Three protons and three neutrons in the 0g9/2 shell with a delta force: bounds on the lowest T = 0 level

Three protons and three neutrons occupy one j = 9/2 orbit, a finite basis of 20 states, as in the simplest model of ⁸⁶Tc on a ⁸⁰Zr core. In MeV,
H = −2 n₀ − 1.55 n₁ − 0.48 n₂ − 0.67 n₃ − 0.25 n₄ − 0.55 n₅ − 0.15 n₆ − 0.6 n₇ − 0.08 n₈ − 1.09 n₉,
where n_J counts the pairs of angular momentum J = 0, …, 9 (isospin 1 for even J, 0 for odd). The pair energies are those of an attractive contact force whose spin-triplet strength is 1.5 times its singlet strength, scaled and rounded. Bound E, the lowest of the 294 levels with isospin T = 0 and any total spin I.

Bounds are rounded outwards (lower ones down, upper ones up), and the certificate's collected terms down. Gaps and percentages come from the printed numbers.

⟨H⟩ depends only on the mean n_J ≥ 0, so minimizing it under any conditions that every state obeys bounds E from below. There are 6·5/2 = 15 pairs, so E ≥ 15·(−2) = −30. Written as a sum over pairs, T² fixes Y = n₀ + n₂ + n₄ + n₆ + n₈ at T(T + 1)/2 + 3·6·4/8 = 9. These sum rules give −27.30, at n₀ = 9 and n₁ = 6.

The square of the rank-k multipole operator (k = 1, …, 9) can't be negative. Recoupled into pairs, it is G_k = 6 + 2 Σ R_k(J) n_J ≥ 0, with R_k(J) = −10(−1)^J{9/2 9/2 J; 9/2 9/2 k} (a 6j symbol). The isovector one (k ≥ 1) is G′_k = 18 + 2 (Σ_(J even) − 3 Σ_(J odd)) R_k(J) n_J ≥ 0. The SO(5) quasi-spin Casimir gives n₀ = [(6 − v)(20 − v)/4 + t(t + 1)]/10 at seniority v and reduced isospin t. State counting allows (v, t) = (2, 0), (4, 1) and (6, 0), with n₀ = 9/5, 1 and 0, so n₀ ≤ 9/5.

Of these 19 inequalities the minimum violates eight. Each step imposes the violated one that raises the bound most. Only the closest runners-up are named, and bounds come from the unrounded minima.
1. Imposing n₀ ≤ 9/5 gives E ≥ −16.36, at n₀ = 9/5, n₁ = 6 and n₂ = 36/5. In its place, G₅ (which was −17) would give −18.14, G₃ (which was −21) would give −19.26 and G₇ (which was −10) would give −21.97.
2. G₁ = 6 − (198 n₀ + 190 n₁ + 174 n₂ + 150 n₃ + 118 n₄ + 78 n₅ + 30 n₆ − 26 n₇ − 90 n₈ − 162 n₉)/99 is −21.8 there. Imposing G₁ ≥ 0 gives E ≥ −13.54, at n₀ = 9/5, n₂ = 387/55, n₈ = 9/55 and n₉ = 6. In its place, G′₉ (which was −23) would give −14.21, G₃ (which was −12) would give −14.52 and G′₂ (which was −0.65) would give −16.28.
3. G′₁ = 18 − (198 n₀ − 570 n₁ + 174 n₂ − 450 n₃ + 118 n₄ − 234 n₅ + 30 n₆ + 78 n₇ − 90 n₈ + 486 n₉)/99 is −27.3 there. Imposing G′₁ ≥ 0 gives E ≥ −13.39, at n₀ = 9/5, n₁ ≈ 1.92, n₂ ≈ 4.48, n₈ ≈ 2.72 and n₉ ≈ 4.08. In its place, G₉ (which was −5.3) would give −13.41.
4. G₃ = 6 − (6006 n₀ + 4550 n₁ + 2093 n₂ − 555 n₃ − 2429 n₄ − 2709 n₅ − 1120 n₆ + 1568 n₇ + 2940 n₈ − 1764 n₉)/3003 is −3.9 there. Imposing G₃ ≥ 0 gives E ≥ −13.04, at n₀ = 9/5, n₁ ≈ 1.92, n₂ ≈ 3.03, n₆ ≈ 3.18, n₈ ≈ 0.985 and n₉ ≈ 4.08.
5. G′₂ = 18 + (66 n₀ − 174 n₁ + 43 n₂ − 69 n₃ + n₄ + 57 n₅ − 32 n₆ + 96 n₇ − 12 n₈ − 108 n₉)/33 is −1.4 there. Imposing G′₂ ≥ 0 gives E ≥ −13.04, at n₀ = 9/5, n₁ ≈ 1.92, n₂ = 237/88, n₄ ≈ 1.65, n₆ ≈ 1.07, n₈ ≈ 1.79 and n₉ ≈ 4.08.
Now all 19 hold. For a certificate, subtract the conditions with rounded multipliers, collect terms, and give all 15 pairs the lowest coefficient:
H ≥ H − 1.36 (9/5 − n₀) − 0.1392 G₁ − 0.02233 G′₁ − 0.0942 G₃ − 0.002538 G′₂ − 1.122 (Y − 9)
≥ 5.8019 − 1.2557 n₀ − 1.2554 n₁ − 1.2558 n₂ − 0.5727 n₃ − 1.2558 n₄ − 0.5825 n₅ − 1.2558 n₆ − 0.5772 n₇ − 1.2557 n₈ − 1.2552 n₉
≥ 5.8019 − 15·1.2558 ≥ −13.04.
Leaving out one group at a time, the linear program falls to −13.97 without seniority, to −13.42 without the odd-rank G_k and to −13.20 without the G′_k, and can spare the even-rank G_k.

Trial states in this sector bound E from above. The best T = 0 vector in 900 determinants (60 ms), with n_J ≈ 1.52, 1.45, 1.34, 0.66, 1.55, 0.80, 1.84, 0.94, 2.75, 2.16, gives E ≤ −10.61. The best vector's excess of 2.43 MeV over −13.04 comes from the certificate's terms (multiplier times value in the unrounded state), led by 0.6786·0.936 for n₇ (26%), 0.6733·0.796 for n₅ (22%), 0.6831·0.655 for n₃ (18%), 1.36·0.278 for (9/5 − n₀) (16%) and 0.02233·14.5 for G′₁ (13%).

For O of the form a†a†a† (T1) or a†a†a (T2), the three-body terms of O†O + OO† ≥ 0 cancel, which leaves 49 matrix conditions on the n_J, of size ≤ 10. Step 5 violates 16, above all T2 at rank 7/2 and isospin 3/2. That one implies 30 n₀ + 2 n₁ + 23 n₂ + 33 n₃ + 12 n₄ + 55 n₅ + 10 n₆ + 49 n₇ + 32 n₈ − 76 n₉ ≥ 0, where step 5 has −103, and this cut alone gives −12.48. With all 49, a minimum (uncertified) has n_J ≈ 1.80, 1.38, 2.24, 0.35, 2.04, 0.48, 0.61, 0.43, 2.31, 3.36.
conditions | E ≥ | gap | time
sum rules | −27.30 | 451% | <1 ms
linear program | −13.04 | 66% | 1 ms
+ T1 | −13.04 | 66% | 20 ms
+ T2 | −12.03 | 38% | 60 ms
Gaps to the upper bound are shares of the 3.70 MeV of binding below −6.91, the mean energy of all T = 0 states. So −12.03 ≤ E ≤ −10.61 MeV, with the lower bound from the T2 row, whose own certificate isn't printed.

At fixed I, Σ J(J + 1) n_J is fixed too, and each spin gets its own two lower bounds and upper bound. Here are eight of them.
I | levels | linear program | + T1, T2 | E ≤
1 | 13 | −13.02 | −12.01 | −10.61
2 | 10 | −11.91 | −11.00 | −9.54
3 | 24 | −12.97 | −11.95 | −10.20
4 | 19 | −11.84 | −10.91 | −9.29
5 | 28 | −12.87 | −11.84 | −10.10
6 | 24 | −11.71 | −10.77 | −9.30
7 | 30 | −12.72 | −11.67 | −10.16
8 | 22 | −11.54 | −10.58 | −9.71
The lowest T = 0 level lies at or below −10.61. Run on all 20 possible spins, listed or not, the linear program leaves I ≤ 14 for it, the least bound among the rest being −10.42 at I = 15. Adding T1 and T2 leaves I = 1, 2, 3, 4, 5, 6, 7 or 9, the least bound among the rest being −10.58 at I = 8. The least of all the spins' bounds, at I = 1, sharpens the result to E ≥ −12.01 MeV.